Building Bazley's bound for ¹Σg⁺, ³Σu⁺ and ¹Σu⁺ in He₄H₂⁸⁺ (line, R = 1.25 bohr)

Two electrons move in the continuum around fixed nuclei: He(1), He(2), H(1), H(2), He(3) and He(4) lie on a line in that order, with spacing R, where R = 1.25. In atomic units Ĥ = h₁ + h₂ + 1/r₁₂, with h = −∇²/2 − 2/r_He(1) − 2/r_He(2) − 1/r_H(1) − 1/r_H(2) − 2/r_He(3) − 2/r_He(4). Energies omit the nuclear repulsion, 1/1.25 + 2·2/1.25 + 2·4/1.25 + 4·2/2.5 + 2·2/3.75 + 4/3.75 + 2·4/5 + 4/6.25 ≈ 17.973. The point group is D∞h, of whose rotations about the z axis only multiples of 45° are used to sort the states. In each of the sectors ¹Σg⁺ (totally symmetric), ³Σu⁺ (transforming like z) and ¹Σu⁺, the levels are E₀ ≤ E₁ ≤ …, with each multiplet counted once. Which configurations carry the lower bound on E₀?

Bounds are rounded outwards (lower ones down, upper ones up), and M's diagonal is rounded up with a margin. Gaps and percentages come from the printed numbers.

The states of h below −2.33 are counted by the eigenvalues above 1 of its Birman–Schwinger kernel. Expanding that in 3036 Sturmians, with a bound on the rest, shows that eigenvalue number 20 is at most 0.987, so there are only 19: 5×σg + 4×σu + 2×πu + 2×πg + δg. Gaussian orbitals |i⟩ approximate those, and πu + σu + πg more allow for correlation. Bounds on their residuals prove h ≥ Σ eᵢ|i⟩⟨i| − 2.33(1 − P), where P projects on all 24. These are the main ones used below, with their radius about the centre of charge, their mean inverse distance from each kind of centre (which shows where they sit) and their e:

orbital | √⟨r²⟩ | ⟨1/r_He(1)⟩ | ⟨1/r_He(2)⟩ | ⟨1/r_H(1)⟩ | e
1σg | 2.20 | 0.61 | 1.06 | 0.59 | −5.849
1σu | 2.26 | 0.64 | 1.08 | 0.56 | −5.823
2σg | 2.22 | 0.70 | 0.56 | 0.84 | −4.823
2σu | 2.76 | 0.94 | 0.64 | 0.53 | −4.588
3σg | 2.3 | 0.69 | 0.74 | 0.75 | −4.122
1πu | 2.1 | 0.36 | 0.52 | 0.58 | −3.482
1πg | 2.5 | 0.42 | 0.54 | 0.48 | −3.303
3σu | 2.1 | 0.48 | 0.74 | 0.87 | −3.254
4σg | 2.5 | 0.33 | 0.43 | 0.52 | −2.898
4σu | 2.9 | 0.40 | 0.44 | 0.47 | −2.697

Without repulsion a configuration has its bare energy, the sum of its e. A state with an electron outside P is only known to lie above −5.849 − 2.33 = −8.179, a ceiling on every bound from these orbitals. Bazley's projection restores part of the repulsion: by Cauchy–Schwarz, 1/r₁₂ is at least the operator that is (Q r₁₂ Q)⁻¹ on a set Q of configurations and 0 elsewhere, so that replacement lowers every level. A bound is set either by an eigenvalue of the matrix inside Q or by something left outside. Q starts from the lowest configuration. Each later step adds the lowest one outside if that holds the bound down, and otherwise the one that gains most at that step. The first few give a certificate: with their bare energies D on a diagonal and a rounded matrix M ≥ Q r₁₂ Q, completing squares in D + M⁻¹ − x leaves as many negative ones as there are eigenvalues below x. That is done with the exact M⁻¹ and shown rounded, without terms under 0.0005, and rounding M and x can leave it a little below the table's row for the same configurations. The conclusions use each table's last row, and not these short certificates.

¹Σg⁺ has 5·6/2 (σg⊗σg) + 5·6/2 (σu⊗σu) + 3·4/2 (πu⊗πu) + 3·4/2 (πg⊗πg) + 1·2/2 (δg⊗δg) = 43 configurations. From above, 256 correlated Gaussians give −11.4198, which leaves 0.2782 to recover from bare (1σg)².

added to Q | its bare energy | bound set by | E₀ ≥ | recovered
(1σg)² | −5.849 − 5.849 = −11.698 | (1σu)² | −11.646 | 18.7%
(1σu)² | −5.823 − 5.823 = −11.646 | Q's matrix | −11.434 | 94.9%
1σg 2σg | −5.849 − 4.823 = −10.672 | Q's matrix | −11.427 | 97.4%
1σu 2σu | −5.823 − 4.588 = −10.411 | Q's matrix | −11.425 | 98.1%
(2σg)² | −4.823 − 4.823 = −9.646 | Q's matrix | −11.425 | 98.1%
1σg 4σg | −5.849 − 2.898 = −8.747 | Q's matrix | −11.425 | 98.1%
1σu 3σu | −5.823 − 3.254 = −9.077 | Q's matrix | −11.425 | 98.1%
all 43 |  | Q's matrix | −11.425 | 98.1%

For the first three, with x = −11.428:

rows of M | rows of M⁻¹, to four decimals | diagonal of D + M⁻¹ − x
2.63  −1.53  0.41 | 0.5691  0.3197  −0.0185 | 0.2991
−1.53  2.69  −0.58 | 0.3197  0.5702  0.0771 | 0.3522
0.41  −0.58  2.59 | −0.0185  0.0771  0.4063 | 1.1623

The quadratic form is about 1.162(v₃ − 0.016v₁ + 0.066v₂)² + 0.347(v₂ + 0.925v₁)² + 0.0021v₁². Outside Q nothing is below 1σu 2σu at −10.411, so E₀ ≥ −11.428, against the table's −11.427. Ignoring everything outside Q, (1σg)² alone, with its own ⟨r₁₂⟩, would give the false −11.698 + 1/2.623 ≈ −11.317. Using only M's diagonal would give −11.318, which is 0.1018 above the upper bound.

³Σu⁺ has 5·5 (σg⊗σu) + 3·3 (πu⊗πg) = 34 configurations. From above, 256 correlated Gaussians give −11.4192, which leaves 0.2528 to recover from bare 1σg 1σu.

added to Q | its bare energy | bound set by | E₀ ≥ | recovered
1σg 1σu | −5.849 − 5.823 = −11.672 | Q's matrix | −11.433 | 94.5%
1σu 2σg | −5.823 − 4.823 = −10.646 | Q's matrix | −11.427 | 96.9%
1σg 2σu | −5.849 − 4.588 = −10.437 | Q's matrix | −11.425 | 97.7%
2σg 2σu | −4.823 − 4.588 = −9.411 | Q's matrix | −11.424 | 98.1%
1σu 4σg | −5.823 − 2.898 = −8.721 | Q's matrix | −11.424 | 98.1%
1σg 3σu | −5.849 − 3.254 = −9.103 | Q's matrix | −11.424 | 98.1%
1σg 4σu | −5.849 − 2.697 = −8.546 | Q's matrix | −11.424 | 98.1%
all 34 |  | Q's matrix | −11.424 | 98.1%

For the first three, with x = −11.426:

rows of M | rows of M⁻¹, to four decimals | diagonal of D + M⁻¹ − x
4.19  −0.68  0.54 | 0.2498  0.0482  −0.0254 | 0.0038
−0.68  2.92  −1.15 | 0.0482  0.4097  0.1422 | 1.1897
0.54  −1.15  3.13 | −0.0254  0.1422  0.3761 | 1.3651

The quadratic form is about 1.365(v₃ − 0.019v₁ + 0.104v₂)² + 1.175(v₂ + 0.043v₁)² + 0.0011v₁². Outside Q nothing is below 1σu 3σg at −9.945, so E₀ ≥ −11.426, against the table's −11.425.

¹Σu⁺ has 5·5 (σg⊗σu) + 3·3 (πu⊗πg) = 34 configurations. From above, 256 correlated Gaussians give −10.6073, which leaves 1.0647 to recover from bare 1σg 1σu.

added to Q | its bare energy | bound set by | E₀ ≥ | recovered
1σg 1σu | −5.849 − 5.823 = −11.672 | Q's matrix | −10.782 | 83.6%
2σg 2σu | −4.823 − 4.588 = −9.411 | Q's matrix | −10.765 | 85.2%
1σu 3σg | −5.823 − 4.122 = −9.945 | Q's matrix | −10.756 | 86.0%
1σg 3σu | −5.849 − 3.254 = −9.103 | Q's matrix | −10.742 | 87.3%
2σu 3σg | −4.588 − 4.122 = −8.710 | Q's matrix | −10.735 | 88.0%
1πu 1πg | −3.482 − 3.303 = −6.785 | Q's matrix | −10.730 | 88.5%
1σg 2σu | −5.849 − 4.588 = −10.437 | Q's matrix | −10.725 | 88.9%
all 34 |  | Q's matrix | −10.695 | 91.8%

For the first three, with x = −10.757:

rows of M | rows of M⁻¹, to four decimals | diagonal of D + M⁻¹ − x
1.124  −0.242  0.249 | 0.9254  0.0986  −0.0656 | 0.0104
−0.242  1.933  −0.509 | 0.0986  0.5544  0.0938 | 1.9004
0.249  −0.509  2.747 | −0.0656  0.0938  0.3874 | 1.1994

The quadratic form is about 1.900(v₂ + 0.052v₁ + 0.049v₃)² + 1.195(v₃ − 0.059v₁)² + 0.0012v₁². Outside Q nothing is below 1σu 2σg at −10.646, so E₀ ≥ −10.757, against the table's −10.756.

Taking out of the full Q every configuration with an orbital of one symmetry lowers the bounds by:

orbitals | ¹Σg⁺ | ³Σu⁺ | ¹Σu⁺
σg | 0.273 (to bare (1σg)²) | 0.248 (to bare 1σg 1σu) | 0.977 (to bare 1σg 1σu)
σu | 0.221 (to bare (1σu)²) | 0.248 (to bare 1σg 1σu) | 0.977 (to bare 1σg 1σu)
πu | under 0.001 | under 0.001 | 0.018
πg | under 0.001 | under 0.001 | 0.018
δg | under 0.001 | unused | unused

The full bounds took 33 s. In the vector that attains each (uncertified), the slack comes from the projected repulsion and from replacing h by e. Those two parts reach from the unrounded bound up to that vector's own true energy, and so need not add up to the gap to the Gaussians' upper bound. That gap is also given relative to the ionization energy (the ion's ground energy, from a separate trial function, less this level's upper bound: −5.847 + 11.419 = 5.572 for ¹Σg⁺, −5.847 + 11.419 = 5.572 for ³Σu⁺, −5.847 + 10.607 = 4.760 for ¹Σu⁺).

sector | leading weights | true − projected repulsion | ⟨h₁ + h₂⟩ − bare | gap
¹Σg⁺ | (1σg)² 0.533, (1σu)² 0.463, 1σg 2σg 0.0024 | 0.2470 − 0.2466 = 0.0004 | 0.0041 | 0.0052 (0.093%)
³Σu⁺ | 1σg 1σu 0.997, 1σu 2σg 0.0021, 1σg 2σu 0.00062 | 0.2459 − 0.2456 = 0.0003 | 0.0041 | 0.0048 (0.086%)
¹Σu⁺ | 1σg 1σu 0.956, 1σu 2σg 0.013, 1σg 2σu 0.010 | 1.0236 − 0.9081 = 0.1155 | 0.0044 | 0.0877 (1.8%)